Young-diagram inequalities for the SU(4) triangular tube

For each n ∈ ℤ, the sites aₙ, bₙ and cₙ have four states (colours), P swaps two sites, and

H = Σₙ [4 [P(aₙ, aₙ₊₁) + P(bₙ, bₙ₊₁) + P(cₙ, cₙ₊₁)] + P(aₙ, bₙ) + P(bₙ, cₙ) + P(aₙ, cₙ)].

Bound the ground-state energy per cell, e, in exact rationals.

Bounds are rounded outwards (lower ones down, upper ones up), but values after ≈ are rounded to the nearest. The gap and percentages come from the printed bounds.

Averaged over n, let x = ⟨P(aₙ, aₙ₊₁) + P(bₙ, bₙ₊₁) + P(cₙ, cₙ₊₁)⟩/3 and y = ⟨P(aₙ, bₙ) + P(aₙ, cₙ) + P(bₙ, cₙ)⟩/3, so that e = 12x + 3y. A block here is two groups of sites, with one coupling inside each and one between them. The sum P(A) of all swaps in a group equals Σ(column − row) over the boxes of its Young diagram, which has at most four rows and is written by row lengths. The swaps across are P(A; B) = P(A ∪ B) − P(A) − P(B), and α⊗β → γ gives the diagrams of A, B and A ∪ B. A block's lowest level, averaged over its images under the lattice's symmetries, is a linear inequality on the means, and a linear program combines these.

Single bonds give x ≥ −1 and y ≥ −1, so e ≥ −12 − 3 = −15. Such blocks of three or four gain nothing in x and y alone.

Blocks of five sites:
- P(a₁, b₂, c₂, a₃; a₂) is least for [211]⊗[1] → [2111], at −5 + 2 = −3, so x + y ≥ −3/2 (the last optimum had −2).
Then e = 9x + 3(x + y) ≥ −9 − 9/2 = −27/2 = −13.5. An optimal point is x = −1, y = −1/2. Such blocks of six gain nothing in x and y alone.

Bring in the uncoupled p = ⟨P(aₙ, bₙ₊₁) + P(aₙ, cₙ₊₁) + P(bₙ, aₙ₊₁) + P(bₙ, cₙ₊₁) + P(cₙ, aₙ₊₁) + P(cₙ, bₙ₊₁)⟩/6 and q = ⟨P(aₙ, aₙ₊₂) + P(bₙ, bₙ₊₂) + P(cₙ, cₙ₊₂)⟩/3, which must cancel in the end:
- 3P(a₁, b₂, a₃; a₂) − P(a₁, b₂, a₃) is least for [111]⊗[1] → [1111], at 3(−6 + 3) − (−3) = −6, tied with [21]⊗[1] → [211] and [3]⊗[1] → [31], so 6x + 3y − 2p − q ≥ −6.
- 2P(b₁, a₂, a₃; a₁, b₂) − P(a₁, b₂) is least for [111]⊗[2] → [2111], at 2(−5 + 3 − 1) − 1 = −7, tied with [21]⊗[11] → [2111] and [21]⊗[2] → [221], so 4x + 4y + p + 2q ≥ −7.
- 2P(a₁, a₃; a₂) − P(a₁, a₃) is least for [11]⊗[1] → [111], at 2(−3 + 1) − (−1) = −3, tied with [2]⊗[1] → [21], so 4x − q ≥ −3.
Then e = (54/11)x + (3/11)(6x + 3y − 2p − q) + (6/11)(4x + 4y + p + 2q) + (9/11)(4x − q) ≥ −54/11 − 18/11 − 42/11 − 27/11 = −141/11 ≈ −12.8182. An optimal point is x = −1, y = −3/11, p = 1/11, q = −1.

All two-group blocks of up to six among seven consecutive sites (ordered a₁, b₁, c₁, a₂, …), with 5 unknowns, stay at −141/11. The uncoupled p and q were picked with hindsight, by trying subsets of the means in this program's certificate.

From above, take products of antisymmetrized blocks. A swap is −1 inside one, and between blocks its mean is the chance of equal colours. Periods of 1, 2, 3 and 4 cells were searched.
- Single sites, repeated every two cells: give colour 1 to a₁, b₂, colour 2 to b₁, a₂, colour 3 to c₁ and colour 4 to c₂. Then x = 0 and y = 0, so e ≤ 0.
- Pairs, repeated every four cells: antisymmetrize a₁a₂ in colours {1, 2}, b₁b₂ in colours {3, 4}, c₁c₂ in colours {1, 2}, a₃a₄ in colours {3, 4}, b₃b₄ in colours {1, 2} and c₃c₄ in colours {3, 4}. Then x = (−6×1 + 6×0)/12 = −1/2 and y = (8×0 + 4×1/2)/12 = 1/6, so e ≤ −11/2 = −5.5.
- Up to four sites, repeated every three cells: antisymmetrize a₁a₂a₃ in colours {1, 2, 3}, b₁b₂b₃ in colours {1, 2, 4} and c₁c₂c₃ in colours {1, 3, 4}. Then x = (−6×1 + 3×1/3)/9 = −5/9 and y = 2/9, so e ≤ −6.

Numerically, weighted clusters of 8 sites certify e ≥ −12.257 (1 s for the best cluster tried), and a matrix-product state of bond dimension 32 certifies e ≤ −8.136 (23 s). The gap between the rational bounds −141/11 and −6 is 6.82, about 57% of the best upper bound's depth below the infinite-temperature energy of 3.75.

The matrix-product state has x = −0.691, y = 0.051, p = 0.266 and q = −0.121 (uncertified).

With coupling J on the y bonds, e = 12x + 3Jy. Leaving out the uncoupled pairs, the inequalities above give:

J | optimal x, y | e ≥
0 to 4 | −1, −1/2 | −12 − (3/2)J
4 to 16 | −1/2, −1 | −6 − 3J